Three strictly correlated electrons in a dot of 15 squares

In the continuous plane, the density ρ is constant on unit squares, listed with their lowest corners: A (1,0) 0.15, B (0,1) 0.3, C (1,1) 0.15, D (2,1) 0.1, E (3,1) 0.05, F (0,2) 0.35, G (1,2) 0.25, H (2,2) 0.15, J (3,2) 0.1, K (1,3) 0.3, L (2,3) 0.2, M (3,3) 0.1, P (1,4) 0.4, Q (2,4) 0.25, R (3,4) 0.15. Pairs at distance d repel with w = 1/d. V is the least mean repulsion of any plan, a joint distribution of the 3 positions with density ρ.

Bounds on V are rounded outwards (lower ones down, upper ones up). Gaps come from the printed numbers.

With ∫rρ = (5.35, 8.8) and ∫r²ρ = 43.00, the mean d² of a pair is at most (43.00 − 106.06/3) ≈ 7.65, which would need a fixed centre of mass. As w is falling and convex in d², V ≥ 1.084.

A plan on cell centres becomes a continuous one, with the same distances, when all particles slide together across their cells. This one gives V ≤ 1.287:
probability | cells | d² | repulsion, rounded
0.1 | AFL | 5, 10, 5 | 0.447 + 0.316 + 0.447 = 1.210
0.05 | AGQ | 4, 17, 5 | 0.500 + 0.243 + 0.447 = 1.190
0.05 | BGQ | 2, 13, 5 | 0.707 + 0.277 + 0.447 = 1.431
0.1 | BKM | 5, 13, 4 | 0.447 + 0.277 + 0.500 = 1.224
0.05 | BKR | 5, 18, 5 | 0.447 + 0.236 + 0.447 = 1.130
0.1 | BLP | 8, 10, 2 | 0.354 + 0.316 + 0.707 = 1.377
0.05 | CKQ | 4, 10, 2 | 0.500 + 0.316 + 0.707 = 1.523
0.1 | CKR | 4, 13, 5 | 0.500 + 0.277 + 0.447 = 1.224
0.1 | DFQ | 5, 9, 8 | 0.447 + 0.333 + 0.354 = 1.134
0.05 | EGP | 5, 13, 4 | 0.447 + 0.277 + 0.500 = 1.224
0.15 | FHP | 4, 5, 5 | 0.500 + 0.447 + 0.447 = 1.394
0.1 | GJP | 4, 4, 8 | 0.500 + 0.500 + 0.354 = 1.354

For a lower bound, take any plan and round each coordinate up or down at random, independently and without bias, to a mesh of spacing h. That adds a variance of h²/6 on average, so if w″ ≤ κ the repulsion rises by at most κh²/6 for each pair and axis, or κh² in all. Lowering 1/d to (3c² − d²)/(2c³) for d < c makes κ = 2/c³. Whatever the plan, each cell's weight goes equally to its corners, giving node occupations m. So for any potential u on the nodes, the rounded plan costs at least the mesh bound, Σmu + min(repulsion − Σu), minimized over all their configurations. For h = 1 and c = 2.5, with an optimal u rounded:
y = 0, x = 1, 2: m = 0.0375, 0.0375; u = 0, 0.025
y = 1, x = 0, 1, 2, 3, 4: m = 0.075, 0.15, 0.1, 0.0375, 0.0125; u = 0.072, 0.197, 0.219, 0.139, 0.024
y = 2, x = 0, 1, 2, 3, 4: m = 0.1625, 0.2625, 0.1625, 0.1, 0.0375; u = 0.229, 0.378, 0.404, 0.262, 0.11
y = 3, x = 0, 1, 2, 3, 4: m = 0.0875, 0.225, 0.225, 0.1375, 0.05; u = 0.251, 0.449, 0.509, 0.359, 0.156
y = 4, x = 1, 2, 3, 4: m = 0.175, 0.2875, 0.175, 0.0625; u = 0.37, 0.417, 0.315, 0.135
y = 5, x = 1, 2, 3, 4: m = 0.1, 0.1625, 0.1, 0.0375; u = 0.189, 0.236, 0.153, 0.038
Rounded down, Σmu is 0.9125 and the minimum is 0.1994, with particles at (1, 3), (1, 3) and (4, 4).

Finer meshes, with upper bounds from sliding plans across cells of side h (the best of which stands for V in gap/V), give
h | nodes | c | mesh bound | κh², rounded up | V ≥ | V ≤ | gap/V | time
1 | 25 | 2.5 | 1.111 | 0.128 | 0.983 | 1.287 | 25% | 0.03 s
1/2 | 79 | 2.3 | 1.159 | 0.042 | 1.117 | 1.220 | 8.5% | 0.1 s
1/3 | 163 | 2.2 | 1.174 | 0.021 | 1.153 | 1.211 | 4.8% | 0.7 s
1/4 | 277 | 2.1 | 1.185 | 0.014 | 1.171 | 1.208 | 3.1% | 2 s

Averages over the finest plan (uncertified):
one electron in | the others' centre | nearest neighbour
A, around (1.5, 0.5) | (1.9, 3.5) | 2.5
B, around (0.5, 1.5) | (2.2, 3.8) | 2.3
C, around (1.5, 1.5) | (2.3, 3.9) | 2.2
D, around (2.5, 1.5) | (1.3, 3.3) | 2.4
E, around (3.5, 1.5) | (1.2, 3.1) | 2.7
F, around (0.5, 2.5) | (2.4, 3.0) | 2.2
G, around (1.5, 2.5) | (1.9, 3.1) | 2.1
H, around (2.5, 2.5) | (1.0, 3.3) | 2.1
J, around (3.5, 2.5) | (1.2, 3.3) | 2.4
K, around (1.5, 3.5) | (2.2, 2.7) | 2.1
L, around (2.5, 3.5) | (1.2, 2.5) | 2.1
M, around (3.5, 3.5) | (1.3, 3.0) | 2.3
P, around (1.5, 4.5) | (1.8, 2.4) | 2.1
Q, around (2.5, 4.5) | (1.3, 2.0) | 2.2
R, around (3.5, 4.5) | (1.4, 2.5) | 2.3